Casimir bounds for Fe₇ as a sulfide-bridged trigonal prism with one end capped

All 7 sites are Fe³⁺ (s = 5/2). H = Σ J Sᵢ·Sⱼ over 12 bonds (model values, cm⁻¹):
J = 400 on 2–3, 2–4, 3–4
J = 250 on 1–2, 1–3, 1–4, 5–6, 5–7, 6–7
J = 200 on 2–5, 3–6, 4–7
Bound E₀, the lowest of its 279,936 energies, by splitting H into solvable pieces.

Bounds are rounded outwards (lower ones down, upper ones up). Gaps, the slack and its shares come from the printed numbers.

If H is a sum of pieces, E₀ is at least the sum of their lowest eigenvalues. S(A) sums the spins on the sites A, so S(A)² = Σ s(s+1) + 2Σ Sᵢ·Sⱼ. Two such spins of sizes a and b, coupled to c (written a ⊗ b → c), have S(A)·S(B) = [c(c+1) − a(a+1) − b(b+1)]/2. Images are under the 6 symmetries generated by (3 4)(6 7) and (2 3)(5 6).

Minimizing each bond, E₀ ≥ −6×250×(5/2)×(5/2 + 1) − 3×400×(5/2)×(5/2 + 1) − 3×200×(5/2)×(5/2 + 1) = −28875. That would need S₂·S(1,3,4,5) = −4×8.75 = −35, below its minimum −27.5.

A star is a site with some of its neighbours. A linear program shares the couplings among stars:
  200 S₂·S(1,3,4,5) ≥ −200×(5/2)×(10 + 1) = −5500; likewise S₃·S(1,2,4,6) and S₄·S(1,2,3,7)
  50 S₁·S(2,3,4) ≥ −50×(5/2)×(15/2 + 1) = −1062.5
  125 S₅·S(6,7) ≥ −125×(5/2)×(5 + 1) = −1875; likewise S₆·S(5,7) and S₇·S(5,6)
Pairs in several pieces get their full J: 200 + 50 = 250 on 1–2; 2×200 = 400 on 2–3; 2×125 = 250 on 5–6 (and pairs equivalent by symmetry). So E₀ ≥ −3×5500 − 1062.5 − 3×1875 = −23187.5. No weights do better: ⟨Sᵢ·Sⱼ⟩ = −85/12 on 1–2, 1–3, 1–4, 2–3, 2–4, 3–4; −6.25 on 2–5, 3–6, 4–7; −7.5 on 5–6, 5–7, 6–7 obeys all such inequalities at this energy. But it makes S(1,2,3,4)² = 35 + 2×(−6×85/12) = −50, below its minimum 0.

Adding triangles and tetrahedra:
  125 S(1,2,3,4)² ≥ 0
  75 S(2,3,4)² ≥ 75×(1/2)×(3/2) = 56.25
  125 S(5,6,7)² ≥ 125×(1/2)×(3/2) = 93.75
  200 S₂·S₅ ≥ −200×(5/2)×(5/2 + 1) = −1750; likewise S₃·S₆ and S₄·S₇
Pairs in several pieces get their full J: 250 + 150 = 400 on 2–3 (and pairs equivalent by symmetry). Subtract the squares' s(s+1) terms, 1100×8.75 = 9625. So E₀ ≥ 56.25 + 93.75 − 3×1750 − 9625 = −14725. Bicliques such as S(1,2)·S(3,4) gain nothing.

S(A)², S(B)² and S(A)·S(B) commute, so mixed pieces are solvable too, bonded or not:
  4 S₁·S(2…7) + 33 S(2…7)² is least at 5/2 ⊗ 0 → 5/2: 4×0 + 33×0 = 0
  134 S₂·S(1,3,4,5) + 28 S(1,3,4,5)² is least at 5/2 ⊗ 5 → 5/2: 134×(−15) + 28×30 = −1170 [3 images]
  −60 S₁·S(5,6,7) + 46 S(5,6,7)² is least at 5/2 ⊗ 3/2 → 4: −60×3.75 + 46×3.75 = −52.5
  −110 S₂·S(6,7) + 46 S(6,7)² is least at 5/2 ⊗ 2 → 9/2: −110×5 + 46×6 = −274 [3 images]
  −12 S₅·S(3,4) + 5 S(3,4)² is least at 5/2 ⊗ 3 → 11/2: −12×7.5 + 5×12 = −30 [3 images]
Pairs in several pieces get their full J: 134 + 2×56 + 4 = 250 on 1–2; 56 + 4 − 60 = 0 on 1–5; 2×134 + 66 + 56 + 10 = 400 on 2–3; 134 + 66 = 200 on 2–5; 66 + 56 − 12 − 110 = 0 on 2–6; 2×92 + 66 = 250 on 5–6 (and pairs equivalent by symmetry). Subtract the squares' s(s+1) terms, 978×8.75 = 8557.5. So E₀ ≥ −3×1170 − 52.5 − 3×274 − 3×30 − 8557.5 = −13032.

Any state's mean energy bounds E₀ from above. A collinear state with 3, 4, 5 down frustrates 1–2, 3–4, 6–7 and gives −2×2500 − 4×1562.5 − 3×1250 + 2×1562.5 + 2500 = −9375. In a coupled state Sᵢ acts as gᵢS(A) (projection theorem), with g = 1 at first. Joining A to B adds the energy K times the product S(A)·S(B), where K = Σ J gᵢgⱼ over the bonds between them:
  Align S(1,5) to 5: g = 1/2.
  Align S(4,6) to 5: g = 1/2.
  S(1,5) with S₂, 5 ⊗ 5/2 → 5/2: product (8.75 − 30 − 8.75)/2 = −15, K = 250×(1/2) + 200×(1/2) = 225, energy −3375; g scales by (30 − 15)/8.75 = 12/7 and −5/7.
  S₃ with S(4,6), 5/2 ⊗ 5 → 5/2: product (8.75 − 8.75 − 30)/2 = −15, K = 400×(1/2) + 200×(1/2) = 300, energy −4500; g scales by (8.75 − 15)/8.75 = −5/7 and 12/7.
  S(3,4,6) with S₇, 5/2 ⊗ 5/2 → 1: product (2 − 8.75 − 8.75)/2 = −7.75, K = 200×(6/7) + 250×(6/7) = 2700/7, energy −20925/7; g scales by 1/2 and 1/2.
  S(1,2,5) with S(3,4,6,7), 5/2 ⊗ 1 → 3/2: product (3.75 − 8.75 − 2)/2 = −3.5, K = 250×(−5/14)×(6/7) + 2×250×(3/7)×(6/7) + 400×(−5/7)×(−5/14) + 400×(−5/7)×(3/7) + 250×(1/2)×(6/7) = 9500/49, energy −4750/7.
So E₀ ≤ −3375 − 4500 − 20925/7 − 4750/7 = −80800/7, with S = 3/2.

method | certified E₀ | relative gap to −12393
12 bonds | ≥ −28875 | 133%
+ 49 stars | ≥ −23188 | 87%
+ 6 triangles and tetrahedra | ≥ −14725 | 19%
+ 6 bicliques | ≥ −14725 | 19%
11 pieces as above | ≥ −13032 | 5.2%
best mixed pieces found (<0.1 s) | ≥ −13026 | 5.1%
SDP, ⟨O†O⟩ ≥ 0 for O linear in the spins (6 moments, <0.1 s) | ≥ −14385 | 16%
SDP, O quadratic (56 moments, <0.1 s) | ≥ −12709 | 2.5%
collinear | ≤ −9375 | 24%
coupled | ≤ −11542 | 6.9%
matrix-product state (80 multiplets kept, S = 3/2, 1 s) | ≤ −12393 | 0

Uncertified ⟨Sᵢ·Sⱼ⟩, averaged over images, in the matrix-product state (coupled state in brackets): −1.59 (−2.57) on 1–2, −3.43 (−2.44) on 2–3, −7.01 (−7.21) on 2–5, −3.83 (−3.14) on 5–6. The last split's slack, −12393 + 13032 = 639, divides among its pieces by how far their means in that state (from unrounded correlations) exceed their minima:
piece | mean | minimum | share with images
−110 S₂·S(6,7) + 46 S(6,7)² | −199 | −274 | 35%
134 S₂·S(1,3,4,5) + 28 S(1,3,4,5)² | −1110.5 | −1170 | 28%
−60 S₁·S(5,6,7) + 46 S(5,6,7)² | 84 | −52.5 | 21%
4 S₁·S(2…7) + 33 S(2…7)² | 62 | 0 | 10%
−12 S₅·S(3,4) + 5 S(3,4)² | −18 | −30 | 6%